An entropy bound for a polygonal well

(a) A particle in the plane has H = −∇² + N² (ħ²/2m = 1), where N = max[−x − 3y, 3x − y, 3x + y, 2y − x]. Enclose its lowest energy E₀.
(b) As in (a), with N = max[2y − x, −x − 3y, 3x − y, 4x + y].
(c) As in (a), with N = max[2y − x, −x − 3y, 3x − y, 6x + y].

Bounds are rounded outwards (lower ones down, upper ones up). Percentage gaps come from the rounded numbers as printed.

(a) Cut the polygon N ≤ 1 into triangles from the origin. The polygon's sides are
  −x − 3y = 1 from (−1, 0) to (1/5, −2/5): area 1/5, |∇N|² = 10
  3x − y = 1 from (1/5, −2/5) to (1/3, 0): area 1/15, |∇N|² = 10
  3x + y = 1 from (1/3, 0) to (1/7, 4/7): area 2/21, |∇N|² = 10
  2y − x = 1 from (1/7, 4/7) to (−1, 0): area 2/7, |∇N|² = 5
So its area is A = 1/5 + 1/15 + 2/21 + 2/7 = 68/105, and |∇N|² has the mean μ = (2 + 2/3 + 20/21 + 10/7)/(68/105) = 265/34.

The logarithmic Sobolev inequality and Gibbs's principle give βE₀ ≥ 2 + ln(πβ/Z) for every β > 0, where Z = ∫exp(−βN²) = A/β. The best β makes the right side 2. The logarithmic Sobolev bound is E₀ ≥ 2√(π/A) = 2√(105π/68) = √1785·√π/17 > 4.40.

The state exp(−aN²/2) has the energy μa + 1/a. The best width of the trial state gives E₀ ≤ 2√μ = 2√(265/34) = √9010/17 < 5.59.

So 4.40 ≤ E₀ ≤ 5.59, a gap of 21% of the upper bound. A grid gives about 4.68 (uncertified).

(b) The polygon's sides are
  2y − x = 1 from (1/9, 5/9) to (−1, 0): area 5/18, |∇N|² = 5
  −x − 3y = 1 from (−1, 0) to (1/5, −2/5): area 1/5, |∇N|² = 10
  3x − y = 1 from (1/5, −2/5) to (2/7, −1/7): area 3/70, |∇N|² = 10
  4x + y = 1 from (2/7, −1/7) to (1/9, 5/9): area 11/126, |∇N|² = 17
So its area is A = 5/18 + 1/5 + 3/70 + 11/126 = 383/630, and |∇N|² has the mean μ = (25/18 + 2 + 3/7 + 187/126)/(383/630) = 3340/383.

The logarithmic Sobolev bound is E₀ ≥ 2√(π/A) = 2√(630π/383) = 6√26810·√π/383 > 4.54.

The best width of the trial state gives E₀ ≤ 2√μ = 2√(3340/383) = 4√319805/383 < 5.91.

So 4.54 ≤ E₀ ≤ 5.91, a gap of 23% of the upper bound. A grid gives about 4.87 (uncertified).

(c) The polygon's sides are
  2y − x = 1 from (1/13, 7/13) to (−1, 0): area 7/26, |∇N|² = 5
  −x − 3y = 1 from (−1, 0) to (1/5, −2/5): area 1/5, |∇N|² = 10
  3x − y = 1 from (1/5, −2/5) to (2/9, −1/3): area 1/90, |∇N|² = 10
  6x + y = 1 from (2/9, −1/3) to (1/13, 7/13): area 17/234, |∇N|² = 37
So its area is A = 7/26 + 1/5 + 1/90 + 17/234 = 647/1170, and |∇N|² has the mean μ = (35/26 + 2 + 1/9 + 629/234)/(647/1170) = 7190/647.

The logarithmic Sobolev bound is E₀ ≥ 2√(π/A) = 2√(1170π/647) = 6√84110·√π/647 > 4.76.

The best width of the trial state gives E₀ ≤ 2√μ = 2√(7190/647) = 2√4651930/647 < 6.67.

So 4.76 ≤ E₀ ≤ 6.67, a gap of 29% of the upper bound. A grid gives about 5.20 (uncertified).